Levels of a Cornell potential with a softened coupling for charmonium, bounded by its classical partition function

In the continuum in three dimensions, H = −0.625∇² + V(r), in GeV and GeV⁻¹, for two quarks of mass 1.6, with V(r) = −0.6(1 − e^(−4r))/r + 0.16r. Bound the lowest level E for ℓ = 0, 1, 2, 4, 6, 7 and 10, from integrals of the Boltzmann factor e^(−tV). Errors, in brackets, are relative to the kinetic energy.

Bounds are rounded outwards (lower ones down, upper ones up). Errors come from the printed numbers, unless stated otherwise.

Dividing out r^ℓ makes each of these levels a ground state in D = 3 + 2ℓ dimensions. There the classical partition function is Z = cJ/(0.625t)^(D/2), with J = ∫r^(D−1) e^(−tV) dr and c = 2^(1−D)/Γ(D/2). Golden–Thompson gives e^(−tE) ≤ Z for every t (Symanzik's bound). One can instead bound the kinetic energy by the density's entropy (log-Sobolev), and then use Gibbs' variational principle. That raises the bound to E ≥ (D ln(e/2) − ln Z)/t, which is exact for an oscillator. For comparison, Hardy's inequality gives E ≥ min[V + 0.15625(D − 2)²/r²]. From above, ψ = e^(−tV/2) has the energy ⟨V⟩ + 0.15625t²⟨V′²⟩, where V′ = 0.6/r² + 0.16 + (−0.6/r² − 2.4/r)e^(−4r). Integrals are enclosed in interval arithmetic, and errors are measured from the middle of a validated node count's interval.

For ℓ = 0, D = 3, c = 1/(2√π) and 0.2327 < E < 0.2328, with a kinetic energy near 0.336.
- Hardy's inequality gives the minimum of V + 0.15625/r², at r ≈ 0.63, so E ≥ −0.382 (183%).
- Symanzik, at t = 4.2: J ≈ 32.48 and ln Z ≈ 0.767, so E ≥ −0.183 (124%).
- Log-Sobolev, at t = 4: J ≈ 29.565, so tE is at least about 0.9206 − 0.7466, and E ≥ 0.043 (56%). Numerically, Gibbs' step causes 90% of the unrounded error.
- The trial state, at t = 2.6: ⟨V⟩ ≈ 0.7808 and ⟨V′²⟩ ≈ 0.294253, so E ≤ 1.092 (256%).

The log-Sobolev bound in the other sectors:
ℓ | c | t | J | ln Z | lower
1 | 1/(12√π) | 6.1 | 94.795 | −1.8513 | 0.555 (23%)
2 | 1/(120√π) | 8 | 437.36 | −4.9121 | 0.882 (8.5%)
4 | 1/(30240√π) | 10.5 | 37588 | −10.7024 | 1.340 (2.6%)
6 | 1/(17297280√π) | 12 | 1.37461×10⁷ | −15.91393 | 1.7097 (1.5%)
7 | 1/(518918400√π) | 12.5 | 4.21021×10⁸ | −18.25509 | 1.8777 (1.2%)
10 | 1/(28158588057600√π) | 14 | 2.36885×10¹³ | −25.68935 | 2.3390 (0.82%)

The other two lower bounds, the trial state's upper bound, and the true level with its uncertified kinetic energy:
ℓ | Hardy | Symanzik | trial state | E between | ⟨T⟩
1 | 0.369 (75%) | 0.309 (91%) | 1.112 (131%) | 0.6386 and 0.6387 | 0.361
2 | 0.704 (52%) | 0.624 (71%) | 1.160 (59%) | 0.9169 and 0.9170 | 0.412
4 | 1.184 (32%) | 1.042 (59%) | 1.419 (12%) | 1.3537 and 1.3538 | 0.524
6 | 1.570 (24%) | 1.356 (58%) | 1.757 (6.0%) | 1.71898 and 1.71899 | 0.630
7 | 1.744 (21%) | 1.496 (57%) | 1.919 (4.9%) | 1.88600 and 1.88601 | 0.680
10 | 2.219 (15%) | 1.879 (57%) | 2.372 (3.2%) | 2.34577 and 2.34578 | 0.823

Hardy beats Symanzik for ℓ = 1, 2, 4, 6, 7 and 10, but never beats log-Sobolev here.